Ground-state bootstrap of a soft mode with three components

On the whole of ℝ³, with ħ = 1, H = ½(p_x² + p_y² + p_z²) + V and
  V = −3(x² + y² + z²) + 0.25(x² + y² + z²)² − 0.5(x²y² + x²z² + y²z²) + 0.1(x² + y² + z²)³ + x.
Bound the ground energy E₀ on both sides.

Bounds, including derived ones, are rounded outwards (lower ones down, upper ones up). Widths, growth factors and percentages come from the printed numbers, and keep two significant digits.

Expanded, V = 0.1x⁶ + 0.3x⁴y² + 0.3x⁴z² + 0.3x²y⁴ + 0.6x²y²z² + 0.3x²z⁴ + 0.1y⁶ + 0.3y⁴z² + 0.3y²z⁴ + 0.1z⁶ + 0.25x⁴ + 0.25y⁴ + 0.25z⁴ − 3x² − 3y² − 3z² + x. The ground state is invariant under z → −z, y → −y and (y, z) → (z, y). The partial derivatives of V are
  V_x = 0.6x⁵ + 1.2x³y² + 1.2x³z² + 0.6xy⁴ + 1.2xy²z² + 0.6xz⁴ + x³ − 6x + 1
  V_y = 0.6x⁴y + 1.2x²y³ + 1.2x²yz² + 0.6y⁵ + 1.2y³z² + 0.6yz⁴ + y³ − 6y
  V_z = 0.6x⁴z + 1.2x²y²z + 1.2x²z³ + 0.6y⁴z + 1.2y²z³ + 0.6z⁵ + z³ − 6z
Stationarity, ⟨[H, O]⟩ = 0, gives
  O = xp_x: ⟨p_x²⟩ = 0.6⟨x⁶⟩ + 1.2⟨x⁴y²⟩ + 1.2⟨x⁴z²⟩ + 0.6⟨x²y⁴⟩ + 1.2⟨x²y²z²⟩ + 0.6⟨x²z⁴⟩ + ⟨x⁴⟩ − 6⟨x²⟩ + ⟨x⟩
  O = yp_y: ⟨p_y²⟩ = 0.6⟨x⁴y²⟩ + 1.2⟨x²y⁴⟩ + 1.2⟨x²y²z²⟩ + 0.6⟨y⁶⟩ + 1.2⟨y⁴z²⟩ + 0.6⟨y²z⁴⟩ + ⟨y⁴⟩ − 6⟨y²⟩
  O = p_x: 0.6⟨x⁵⟩ + 1.2⟨x³y²⟩ + 1.2⟨x³z²⟩ + 0.6⟨xy⁴⟩ + 1.2⟨xy²z²⟩ + 0.6⟨xz⁴⟩ + ⟨x³⟩ − 6⟨x⟩ + 1 = 0
So E₀ = ⟨ε⟩, with ε = 0.4x⁶ + 1.2x⁴y² + 1.2x⁴z² + 1.2x²y⁴ + 2.4x²y²z² + 1.2x²z⁴ + 0.4y⁶ + 1.2y⁴z² + 1.2y²z⁴ + 0.4z⁶ + 0.75x⁴ + 0.75y⁴ + 0.75z⁴ − 6x² − 6y² − 6z² + 1.5x.

Every state has ⟨O†O⟩ ≥ 0, and the ground state also has ⟨O†[H, O]⟩ ≥ 0, as O cannot lower its energy. For O = ∂_x + W, with a polynomial W, these are ⟨P⟩ ≥ 0 and ⟨N⟩ ≥ 0, where
  P = xV_x + W² − W_x, N = ½V_xx − 2WV_x + 0.5|∇W|², and likewise in the other variables.

From below:
  O = ∂_x + 2.1 − 0.7x − 0.9x² − 0.6y² − 0.6z² + 0.3x³ + 0.4xy² + 0.4xz²: P₁ = 0.69x⁶ + 1.44x⁴y² + 1.44x⁴z² + 0.76x²y⁴ + 1.52x²y²z² + 0.76x²z⁴ − 0.54x⁵ − 1.08x³y² − 1.08x³z² − 0.48xy⁴ − 0.96xy²z² − 0.48xz⁴ + 1.39x⁴ + 0.52x²y² + 0.52x²z² + 0.36y⁴ + 0.72y²z² + 0.36z⁴ + 2.52x³ + 2.52xy² + 2.52xz² − 10.19x² − 2.92y² − 2.92z² − 0.14x + 5.11
  O = ∂_y − 0.2y + 0.1x²y + 0.4y³ + 0.3yz²: P₂ = 0.61x⁴y² + 1.28x²y⁴ + 1.26x²y²z² + 0.76y⁶ + 1.44y⁴z² + 0.69y²z⁴ − 0.04x²y² + 0.84y⁴ − 0.12y²z² − 0.1x² − 7.16y² − 0.3z² + 0.2
  O = ∂_z − 0.2z + 0.1x²z + 0.3y²z + 0.4z³: P₃ = 0.61x⁴z² + 1.26x²y²z² + 1.28x²z⁴ + 0.69y⁴z² + 1.44y²z⁴ + 0.76z⁶ − 0.04x²z² − 0.12y²z² + 0.84z⁴ − 0.1x² − 0.3y² − 7.16z² + 0.2
  ε − 0.5P₁ − 0.5P₂ − 0.5P₃ = 0.055x⁶ + 0.175x⁴y² + 0.175x⁴z² + 0.18x²y⁴ + 0.38x²y²z² + 0.18x²z⁴ + 0.02y⁶ + 0.135y⁴z² + 0.135y²z⁴ + 0.02z⁶ + 0.27x⁵ + 0.54x³y² + 0.54x³z² + 0.24xy⁴ + 0.48xy²z² + 0.24xz⁴ + 0.055x⁴ − 0.24x²y² − 0.24x²z² + 0.15y⁴ − 0.24y²z² + 0.15z⁴ − 1.26x³ − 1.26xy² − 1.26xz² − 0.805x² − 0.81y² − 0.81z² + 1.57x − 2.755
This is −4.24 plus a sum of squares, whose exact Gram blocks have sizes 8, 4 and 2.
Hence E₀ ≥ −4.24.

Give weight 1 to x, y and z and weight 3 to each momentum. Both conditions, for all O up to a total weight, and stationarity, for products of two such O, form a semidefinite program in the moments. Its least and greatest ⟨H⟩ bound E₀, and its duals are checked exactly. The width between the bounds is relative to the zero-point energy, E₀ − min V ≈ 3.00.

constraints | free moments | lower | upper | width | seconds
⟨V⟩ with position moments only | 19 | −6.6828 | none | — | 0.03
weight 3, without ⟨O†[H, O]⟩ ≥ 0 | 18 | −4.11 | none | — | 0.07
weight 3 (23 operators) | 24 | −4.11 | −1.13 | 0.99 | 0.1
weight 4 (47 operators) | 52 | −3.713 | −2.80 | 0.30 | 0.4
weight 5 (86 operators) | 94 | −3.6890 | −3.587 | 0.034 | 2
weight 6 (150 operators) | 150 | −3.686449 | −3.6837 | 9.2×10⁻⁴ | 7
weight 7 (249 operators) | 239 | −3.6864223 | −3.68641880 | 1.2×10⁻⁶ | 52

Trial states give E₀ ≤ −3.41 (Hartree product) and E₀ ≤ −3.686390 (24 oscillator states a variable). The bootstrap's upper bound passes the first at weight 5.

With constraints left out at weight 5, each bound's distance from the opposite end of the best interval, [−3.6864223, −3.68641880], grows by the factor in brackets:

restriction | lower | upper
no O above weight 3 mixes variables | −3.760 (×29) | −1.30 (×24)
⟨O†O⟩ only without momenta | −5.39 (×660) | −2.52 (×12)
⟨O†[H, O]⟩ ≥ 0 only to weight 4, stationarity kept | −3.6963 (×3.8) | −3.44 (×2.5)
⟨O†O⟩ only to weight 4 | −3.698 (×4.5) | −3.13 (×5.6)
no O of weight 5 acts on x | −3.699 (×4.9) | −3.20 (×4.9)

The same constraints bound other means. The further columns are uncertified.

mean of | certified at weight 5 | a loose optimum at weight 3, without ⟨O†[H, O]⟩ ≥ 0 | Hartree product state
x | [−1.060, −0.972] | −0.49 | −1.12
x² | [1.285, 1.360] | 1.01 | 1.43
y² | [0.567, 0.607] | 0.85 | 0.47
x²y² | [0.619, 0.650] | 0.84 | 0.68
y²z² | [0.270, 0.310] | 0.74 | 0.22
x⁴ | [2.52, 2.75] | 1.30 | 2.83
p_x² | [1.385, 1.476] | 0.92 | 1.62

O = y + 0.17xy + 0.01x²y − 0.09y³ − 0.05yz² has zero mean, ⟨O[H, O]⟩ ≤ 0.2439 and ⟨O²⟩ ≥ 0.2908, so E₁ − E₀ ≤ 0.839 (diagonalization gives 0.777). The variance of y is at least 0.567, so the dipole sum rule makes its polarizability at least 4 × 0.567² ≥ 1.285. A Gaussian with variances 0.13, 0.36 and 0.36, centred at (−1.2, 0, 0), gives E₀ ≤ −3.178, above the best upper bound by 17% of the zero-point energy.